The 5fσ level of NeH¹⁰⁺ at R = 5 bohr

An electron in ℝ³ has H = −½Δ − 10/r_A − 1/r_B in atomic units, with A and B fixed 5 apart. In ξ = (r_A+r_B)/5 and η = (r_B−r_A)/5, 5fσ has axial angular momentum m = 0, one node in ξ and 3 nodes in η. We enclose the 5fσ eigenvalue E.

Bounds are rounded outwards (lower ones down, upper ones up). Gaps and percentages come from the printed numbers, unless stated otherwise.

At R = 0 the level is the 5f state of charge 11, at −121/50. 2sσ, 3pσ, 4dσ and 5fσ never cross, so at large R they end at −25/2 (n = 2 on A), −50/9 (n = 3 on A), −25/8 (n = 4 on A) and −2 (n = 5 on A), 5fσ with parabolic numbers n₁ = 1, n₂ = 3. The multipole series −2 − 1/R − 3/(2R²) estimates −2.2600, without proof.

With E = −(2/25)p², 2r_Ar_B(H−E) splits into
X = −∂(ξ²−1)∂ + p²(ξ²−1) − 55ξ on ξ > 1 and Y = −∂(1−η²)∂ + p²(1−η²) − 45η on |η| < 1.
Let α be X's second eigenvalue, and β Y's fourth. Both grow with p, and they cancel at the p of 5fσ. So any p and λ with α ≥ λ ≥ −β prove E ≥ −(2/25)p², and the reverse inequalities prove the reverse.

For a lower bound take p = 5.35 and λ = −34.5, and put ν = 55/2p = 550/107 and x = 10.7(ξ−1). Expand in Laguerre functions, f = e^(−x/2) Σ cₖLₖ(x). X is the diagonal 21.4(k+1/2) − ν(ν−1) − 55, plus D†D with D = x d/dx + x/2 − 443/107. D†D is a sum of squares that link neighbouring k. Dropping the squares that reach k ≥ 4 can only lower X + 34.5. It leaves a diagonal tail ≥ 54.5 and this form, exact in the proof and rounded here:
−31.08c₀² − 9.681c₁² + 11.72c₂² + 33.12c₃² + (4.140c₀ + c₁)² + (3.140c₁ + 2c₂)² + (2.140c₂ + 3c₃)².
Gaussian elimination, here and below on the exact form, gives the pivots −13.9 (c₀), 2.41 (c₁), 3.93 (c₂), 31.6 (c₃). Each negative one counts an eigenvalue under λ, and with one negative pivot, α ≥ −34.5.

On series Σ (2l+1)uₗPₗ(η) of Legendre polynomials, Y − 34.5 has the form Σ [(2l+1)(l²+l−79.5)uₗ² + 45(l+1)(uₗ−uₗ₊₁)² + 28.6225(l+1)(l+2)(uₗ−uₗ₊₂)²/(2l+3)]. Dropping the squares that reach l ≥ 11 leaves a tail ≥ 52.5 and this symmetric 11×11 band matrix:
l | diagonal | to l+1 | to l+2 | pivot
0 | −15.42 | −45 | −19.08 | −15.4
1 | −63.15 | −90 | −34.35 | 68.2
2 | −74.35 | −135 | −49.07 | −68.0
3 | −59.55 | −180 | −63.61 | 264
4 | −3.371 | −225 | −78.06 | 13.4
5 | 106.6 | −270 | −92.47 | −4266
6 | 282.4 | −315 | −106.9 | 487
7 | 536.2 | −360 | −121.2 | 379
8 | 879.9 | −405 | −135.6 | 388
9 | 1176 | −450 | – | 387
10 | 1226 | – | – | 125
With 3 negative pivots, β ≥ 34.5 and E ≥ −(2/25)(5.35)² ≥ −2.290.

For an upper bound keep every square, but set the coefficients with k ≥ 4 or l ≥ 11 to zero, which can only raise α and β. At p = 5.28, λ = −34.7 and ν = 125/24, X + 34.7 gives
−31.66c₀² − 10.54c₁² + 10.58c₂² + 31.70c₃² + (4.208c₀ + c₁)² + (3.208c₁ + 2c₂)² + (2.208c₂ + 3c₃)² + (1.208c₃)²,
with pivots −13.9 (c₀), 2.02 (c₁), −0.877 (c₂), 92.2 (c₃), so α < −34.7. Y − 34.7 gives Σ [(2l+1)(l²+l−79.7)uₗ² + 45(l+1)(uₗ−uₗ₊₁)² + 27.8784(l+1)(l+2)(uₗ−uₗ₊₂)²/(2l+3)]:
l | diagonal | to l+1 | to l+2 | pivot
0 | −16.11 | −45 | −18.59 | −16.1
1 | −64.65 | −90 | −33.45 | 61.0
2 | −77.12 | −135 | −47.79 | −79.5
3 | −63.49 | −180 | −61.95 | 224
4 | −8.476 | −225 | −76.03 | −13.0
5 | 100.3 | −270 | −90.07 | 4860
6 | 275.0 | −315 | −104.1 | 430
7 | 527.6 | −360 | −118.1 | 326
8 | 870.2 | −405 | −132.1 | 276
9 | 1315 | −450 | – | 131
10 | 1873 | – | – | −2117
With 4 negative pivots, β < 34.7 and E < −2.230.

Keeping N Laguerre and L Legendre terms, and tuning p, gives these bounds on E. The spreads are the distances between the two bounds on α, and on β, at the true p.
N | L | α spread | β spread | lower | upper | gap/(−E) | time
0 | 0 | – | – | −17.9 | none | – | 7 ms
3 | 5 | 0.5 | 51 | −5.84 | −1.55 | 191% | 9 ms
3 | 7 | 0.5 | 29 | −3.55 | −1.93 | 72% | 9 ms
3 | 9 | 0.5 | 5 | −2.43 | −2.18 | 11% | 8 ms
4 | 11 | 0.003 | 0.5 | −2.270 | −2.246 | 1.1% | 9 ms
4 | 13 | 0.003 | 0.009 | −2.25061 | −2.25002 | 0.026% | 8 ms
5 | 15 | 4×10⁻⁷ | 6×10⁻⁵ | −2.2501045 | −2.2501014 | 0.00014% | 10 ms
5 | 17 | 4×10⁻⁷ | 2×10⁻⁷ | −2.250101738 | −2.250101709 | 1.3×10⁻⁶% | 10 ms
The first row, with no squares, solves 6p + 27.5/p − 756.25/p² = 88. With long cuts but one whole group of squares omitted, the bound is −6.67 without 45(1−η) (196% too low), −4.83 without p²(1−η²) (115% too low) and −2.66 without D†D (18% too low). The estimate −2.2600 was 0.44% too low.

Uncertified, the eigenfunctions of X and Y for 5fσ have ⟨ξ⟩ = 1.355, ⟨ξ²⟩ = 1.923, ⟨η⟩ = 0.288 and ⟨η²⟩ = 0.263. So ⟨1/r_A⟩ = (2/5)(1.355 + 0.288)/(1.923 − 0.263) = 0.396, ⟨1/r_B⟩ = (2/5)(1.355 − 0.288)/(1.923 − 0.263) = 0.257. Their unrounded values give ⟨−½Δ⟩ = 1.97 and, by the virial theorem, dE/dR = 0.056.

Changing the number of ξ nodes from 1, cuts that reach a gap of 0.01% before rounding give:
level | ξ, η nodes | p | N | L | E
4fσ | 0, 3 | 6.6 | 3 | 15 | [−3.4396, −3.4394]
5fσ | 1, 3 | 5.3 | 4 | 14 | [−2.2503, −2.2500]
6fσ | 2, 3 | 4.4 | 6 | 13 | [−1.5841, −1.5839]
7fσ | 3, 3 | 3.8 | 7 | 13 | [−1.1744, −1.1743]
8fσ | 4, 3 | 3.4 | 8 | 12 | [−0.90514, −0.90506]
Written as −121/(2(n−δ)²), their midpoints have the quantum defects δ ≈ −0.194, −0.185, −0.180, −0.178 and −0.176.